LiHe⁴⁺ at a bond length of 1 in a spheroidal cavity: a lower bound from the local energy, built term by term

An electron moves around two fixed nuclei on the z axis: A, of charge 3, at z = −0.5, and B, of charge 2, at z = 0.5. Its distances are a from A and b from B. A hard wall confines it to a + b ≤ 2. E is the ground-state energy. In atomic units, without the constant Coulomb energy between A and B,
  H = −∇²/2 + V, with V = −3/a − 2/b.
A large variational calculation gives E ≈ −4.71988 (computed). The task is to prove a lower bound without a basis set.

Use the prolate spheroidal coordinates λ = a + b and μ = a − b, and let p = λ² − μ², so that 1 ≤ λ ≤ 2, −1 ≤ μ ≤ 1 and V = 2μ/p − 10λ/p. The lowest state is unique and has no nodes, so it is a function of λ and μ. With Δ = ∇²,
  |∇λ|² = 4(λ² − 1)/p, |∇μ|² = 4(1 − μ²)/p, ∇λ·∇μ = 0, Δλ = 8λ/p, Δμ = −8μ/p.

The local energy of φ = exp(−S) is
  W = Hφ/φ = V + ΔS/2 − |∇S|²/2.
For any state ψ of this form, integration by parts gives ⟨ψ|H − W|ψ⟩ = ∫|∇ψ − ψ∇φ/φ|²/2 ≥ 0, so E ≥ inf W (Barta's inequality). Here S must be finite inside the region. It may have cusps, but no kink across a surface, which would add a delta function to W. W is concave in the coefficients of S, so optimizing them is a convex problem with one constraint for each configuration, and only a few constraints are active. Adding a multiple of f to S changes W at the rate Δf/2 − ∇S·∇f. It can raise the best bound by at most its coefficient times the sum of these rates, weighted by the active constraints' Lagrange multipliers. Limits are for ε → 0⁺. Where W diverges, the constraint is that its leading coefficient is not negative, and the rates are those of that coefficient. The rates use the printed coefficients. Multipliers and optimized values are only computed. The multipliers add up to 1, apart from those where W diverges, and negligible ones are left out. “Proved” means that W ≥ the bound, with its denominators cleared, was verified rigorously for all configurations by Bernstein subdivision. Proved bounds are rounded down, and the gaps and their percentages come from the bounds and E as printed.

Start with S = αλ + βμ + γ ln(2 − λ), for which
  W = −2β²(1 − μ²)/p + 2(2α − 5)λ/p + 2(1 − 2β)μ/p − 4γλ/(p(2 − λ)) − 2γ(λ² − 1)/(p(2 − λ)²) − 2(α − γ/(2 − λ))²(λ² − 1)/p.
With γ = −0.4, β = 0.5 and α = 2.1, E ≥ −11.8 is proved, which leaves a gap of 7.1 to the computed E.
At the optimum, the active constraints are:
  (1) λ = 1.59, μ = 1 (on the axis, 0.30 from B): multiplier 1
  (2) λ = 1, μ = ε − 1 (at A): εW → 2α + 2β − 2γ − 6, multiplier 2.7
  (3) λ = 1 + ε, μ = 1 (at B): εW → 2α − 2β − 2γ − 4, multiplier 1.4
Constraint (1) lies on μ = 1, where
  W = −4γλ/((2 − λ)(λ² − 1)) − 2γ/(2 − λ)² + 2(1 − 2β)/(λ² − 1) + 2(2α − 5)λ/(λ² − 1) − 2(α − γ/(2 − λ))².

Each new term comes from a scan of simple ones, with constants sized from the variational wave function. Every candidate in turn is added, with all the coefficients roughly optimized, and one is picked by how much of the gap it closes, with a penalty for a long Δf. The other candidates shown are sampled afterwards, favouring those that gain, but leaving out any that beat it or nearly tie. Pairs of the candidates shown are tried too, though some may be skipped. A pair is kept only if it looks clearly better than those tried that include the term picked and have no tiny coefficient. The search also tries dropping a term that it added earlier, or changing any constant in it. These tries are reported only when they are adopted.

Round 1. About 50 candidates are tried for a term δf, including these:
  f = ln(1 + μ²), Δf = (8(1 − 3μ²)/(1 + μ²) + 16(μ⁴ − μ²)/(1 + μ²)²)/p.
  f = 1/(6 − μ), Δf = (8(1 − μ²)/(6 − μ)³ − 8μ/(6 − μ)²)/p.
  f = μ³, Δf = 24(μ − 2μ³)/p.
  f = ln(λ² + μ²), Δf = 8(2 + λ² + μ²)/(λ² + μ²)².
With all the coefficients optimized again:
  f | rates at (1), (2), (3) | weighted sum | best δ | bound
  ln(1 + μ²) | −2.6, −2, −2 | −11 | −0.59 | −5.4
  1/(6 − μ) | −0.10, 0.041, −0.08 | −0.10 | −67 | −5.0
  μ³ | −7.85, 6, −6 | −0.05 | no gain (meaning under about 1% of what is left to gain)
  ln(λ² + μ²) | −9.3, 0, 0 | −9.3 | −0.52 | −6.9
Keep 1/(6 − μ), so that S = αλ + βμ + γ ln(2 − λ) + δ/(6 − μ).
With δ = −67, γ = −0.87, β = 2.53 and α = 1.007, E ≥ −4.99 is proved, which leaves a gap of 0.27.
At the optimum, the active constraints are:
  (1) λ = 1, μ = −0.69 (between A and B, 0.16 from A): multiplier 0.47
  (2) λ = 1.587, μ = 0.87 (0.36 from B): multiplier 0.27
  (3) λ = 1.58, μ = −0.7 (0.44 from A): multiplier 0.26
Constraint (1) lies on λ = 1, where
  W = 2(2α − 2γ − 5)/(1 − μ²) + 2(1 − 2β)μ/(1 − μ²) − 4δμ/((1 − μ²)(6 − μ)²) + 4δ/(6 − μ)³ − 2(β + δ/(6 − μ)²)².

Round 2. About 50 candidates are tried for a term ηf, including these:
  f = λ⁴, Δf = 16(5λ⁴ − 3λ²)/p.
  f = ln(λ), Δf = 4(1/λ² + 1)/p.
  f = μ⁴, Δf = 16(3μ² − 5μ⁴)/p.
  f = ln(5 + λ − μ), Δf = (8(λ + μ)/(5 + λ − μ) + 4(μ² − λ²)/(5 + λ − μ)²)/p.
With all the coefficients optimized again:
  f | rates at (1), (2), (3) | weighted sum | best η | bound
  λ⁴ | 31, −62, −51 | −15 | −0.0092 | −4.835
  ln(λ) | 7.6, −5.2, −4.4 | 1.0 | 0.18 | −4.886
  μ⁴ | 9.9, −2.7, 2.5 | 4.6 | 0.017 | −4.909
  ln(5 + λ − μ) | 0.93, −0.96, −0.91 | −0.059 | no gain
Keep λ⁴, so that S = αλ + βμ + γ ln(2 − λ) + δ/(6 − μ) + ηλ⁴.
With η = −0.009, δ = −65, γ = −1, β = 2.476 and α = 0.93, E ≥ −4.84 is proved, which leaves a gap of 0.12.
At the optimum, the active constraints are:
  (1) λ = 1.479, μ = −0.68 (0.40 from A): multiplier 0.43
  (2) λ = 1, μ = −0.68 (between A and B, 0.16 from A): multiplier 0.37
  (3) λ = 1.473, μ = 0.87 (0.30 from B): multiplier 0.2
  (4) λ = 2 − ε, μ = 0 (at the wall, in the midplane): ε²W → −3γ²/2 − 3γ/2, multiplier 0.6

Round 3. About 40 candidates are tried for a term ζf, including these:
  f = μ⁴.
  f = μ²/(3 + λ), Δf = (8(1 − 3μ²)/(3 + λ) − 8λμ²/(3 + λ)² + 8μ²(λ² − 1)/(3 + λ)³)/p.
  f = 1/(3 + μ), Δf = (8μ/(3 + μ)² + 8(1 − μ²)/(3 + μ)³)/p.
  f = μ³.
  f = ln(2 − μ), Δf = (8μ/(2 − μ) − 4(1 − μ²)/(2 − μ)²)/p.
  f = ln(3 + μ), Δf = (4(μ² − 1)/(3 + μ)² − 8μ/(3 + μ))/p.
  f = μ⁵, Δf = 40(2μ³ − 3μ⁵)/p.
With all the coefficients optimized again:
  f | rates at (1), (2), (3), (4) | weighted sum | best ζ | bound
  μ⁴ | 3.1, 9.9, −3.4, 0 | 4.3 | 0.016 | −4.778
  μ²/(3 + λ) | 0.29, 0.45, −0.60, 0 | 0.17 | 0.34 | −4.812
  1/(3 + μ) | 0.043, 0.14, 0.18, 0 | 0.11 | 0.98 | −4.757
  μ³ | −2.1, −6.8, −3.8, 0 | −4.2 | −0.029 | −4.750
  ln(2 − μ) | −0.20, −0.64, 1.9, 0 | 0.057 | 1.1 | −4.809
  ln(3 + μ) | 0.016, 0.052, −0.66, 0 | −0.11 | −1.0 | −4.754
  μ⁵ | −3.6, −12, −2.5, 0 | −6.5 | −0.010 | −4.787
Some of their pairs, including the one that looked best, as ζf + κg:
  f | g | best ζ, κ | bound
  1/(3 + μ) | μ³ | −0.17, −0.034 | −4.750
  1/(3 + μ) | μ⁵ | 1.8, 0.0099 | −4.738
  ln(3 + μ) | μ⁵ | −1.6, 0.0058 | −4.744
  μ⁴ | ln(2 − μ) | 0.013, 0.72 | −4.761
Keep 1/(3 + μ) and μ⁵, so that S = αλ + βμ + γ ln(2 − λ) + δ/(6 − μ) + ηλ⁴ + ζ/(3 + μ) + κμ⁵.
With κ = 0.01, ζ = 1.8, η = −0.0086, δ = −85.7, γ = −1, β = 3.266 and α = 0.9174, E ≥ −4.7388 is proved, which leaves a gap of 0.019.
At the optimum, the active constraints are:
  (1) λ = 1.482, μ = 0.46 (0.51 from B): multiplier 0.577
  (2) λ = 1.008, μ = −0.67 (0.17 from A): multiplier 0.31
  (3) λ = 1.484, μ = −0.67 (0.41 from A): multiplier 0.08
  (4) λ = 1.48, μ = −1 (on the axis, 0.24 from A): multiplier 0.03
  (5) λ = 1.01, μ = −1 (on the axis, 0.0050 from A): multiplier 0.003
  (6) λ = 2 − ε, μ = 0 (at the wall, in the midplane): ε²W → −3γ²/2 − 3γ/2, multiplier 0.58
Constraint (4) lies on μ = −1, where
  W = 24ηλ² − 4γλ/((2 − λ)(λ² − 1)) − 2γ/(2 − λ)² + (196β + 4δ − 49ζ + 980κ − 98)/(49(λ² − 1)) + 2(2α − 5)λ/(λ² − 1) + 16ηλ⁴/(λ² − 1) − 2(α + 4ηλ³ − γ/(2 − λ))².

Round 4. About 35 candidates are tried for a term νf, including these:
  f = ln(0.5 + λ − μ), Δf = (8(λ + μ)/(0.5 + λ − μ) + 4(μ² − λ²)/(0.5 + λ − μ)²)/p.
  f = ln(1.2 + μ), Δf = (4(μ² − 1)/(1.2 + μ)² − 8μ/(1.2 + μ))/p.
  f = μ⁴.
  f = λ/(0.5 + λ), Δf = 16(2 + λ)/((1 + 2λ)³(λ² − μ²)).
  f = 1/(1.2 + μ), Δf = (8μ/(1.2 + μ)² + 8(1 − μ²)/(1.2 + μ)³)/p.
  f = μ³.
With all the coefficients optimized again:
  f | rates at (1), (2), (3), (4), (5), (6) | weighted sum | best ν | bound
  ln(0.5 + λ − μ) | −2.3, 2.4, −1.9, −3.3, −2.5, 0 | −0.84 | no gain
  ln(1.2 + μ) | −1.2, −5.5, −1.8, 17, 1000, 0 | 0.97 | no gain
  μ⁴ | 1.5, 9.5, 3.1, −13, −800, 0 | 1.3 | 0.0082 | −4.7295
  λ/(0.5 + λ) | −0.61, 1.5, −0.70, −1.0, 42, 0 | 0.15 | 0.062 | −4.7351
  1/(1.2 + μ) | 0.87, 23, 7.6, −84, −5000, 0 | −9.3 | −0.000050 | −4.7381
  μ³ | 1.3, −6.8, −2.2, 10, 600, 0 | 0.57 | 0.042 | −4.7276
Keep μ³, so that S = αλ + βμ + γ ln(2 − λ) + δ/(6 − μ) + ηλ⁴ + ζ/(3 + μ) + κμ⁵ + νμ³.
With ν = 0.042, κ = 0.0184, ζ = 3.846, η = −0.0086, δ = −99.91, γ = −1, β = 3.90063 and α = 0.9163, E ≥ −4.7279 is proved, which leaves a gap of 0.0080.
At the optimum, the active constraints are:
  (1) λ = 1.484, μ = −0.08 (0.70 from A): multiplier 0.60899
  (2) λ = 1.012, μ = −0.73 (0.14 from A): multiplier 0.24
  (3) λ = 1.48, μ = −1 (on the axis, 0.24 from A): multiplier 0.06
  (4) λ = 1, μ = 0.71 (between A and B, 0.15 from B): multiplier 0.05
  (5) λ = 1.484, μ = −0.74 (0.37 from A): multiplier 0.03
  (6) λ = 1.5, μ = 1 (on the axis, 0.25 from B): multiplier 0.009
  (7) λ = 1.01, μ = −1 (on the axis, 0.0050 from A): multiplier 0.002
  (8) λ = 1.02, μ = 1 (on the axis, 0.010 from B): multiplier 0.00001
  (9) λ = 2 − ε, μ = 0 (at the wall, in the midplane): ε²W → −3γ²/2 − 3γ/2, multiplier 0.57

Round 5. About 25 candidates are tried for a term τf, including these:
  f = λ/(0.5 + λ).
  f = ln(1 + λ² − μ²), Δf = (16(λ² − μ² − λ⁴ + μ⁴)/(1 + λ² − μ²)² − 8(2 − 3λ² − 3μ²)/(1 + λ² − μ²))/p.
  f = ln(0.5 + λ² − μ²), Δf = (16(λ² − μ² − λ⁴ + μ⁴)/(0.5 + λ² − μ²)² − 8(2 − 3λ² − 3μ²)/(0.5 + λ² − μ²))/p.
  f = ln(0.1 + μ²), Δf = (8(1 − 3μ²)/(0.1 + μ²) + 16(μ⁴ − μ²)/(0.1 + μ²)²)/p.
  f = μ²/(0.3 + μ²), Δf = (8(1 − 3μ²)/(0.3 + μ²) + 8(7μ⁴ − 5μ²)/(0.3 + μ²)² + 32(μ⁴ − μ⁶)/(0.3 + μ²)³)/p.
With all the coefficients optimized again:
  f | best τ | bound
  λ/(0.5 + λ) | 0.061 | −4.7246
  ln(1 + λ² − μ²) | no gain
  ln(0.5 + λ² − μ²) | no gain
  ln(0.1 + μ²) | 0.000069 | −4.7273
  μ²/(0.3 + μ²) | 0.00020 | −4.7273
Keep λ/(0.5 + λ), so that S = αλ + βμ + γ ln(2 − λ) + δ/(6 − μ) + ηλ⁴ + ζ/(3 + μ) + κμ⁵ + νμ³ + τλ/(0.5 + λ).
With τ = 0.06, ν = 0.042, κ = 0.0183, ζ = 3.838, η = −0.0079, δ = −99.8, γ = −1, β = 3.8965 and α = 0.9019, E ≥ −4.7248 is proved, which leaves a gap of 0.0049.

In all, S = 0.9019λ + 3.8965μ − ln(2 − λ) − 99.8/(6 − μ) − 0.0079λ⁴ + 3.838/(3 + μ) + 0.0183μ⁵ + 0.042μ³ + 0.06λ/(0.5 + λ)
gives E ≥ −4.7248. The gap is 0.069% of the first one. Optimized, all the terms give −4.7246, and leaving out one that was added earlier would give:
  without 1/(6 − μ): −4.807
  without λ⁴: −4.777
  without 1/(3 + μ): −4.745
  without μ⁵: −4.747
  without μ³: −4.7351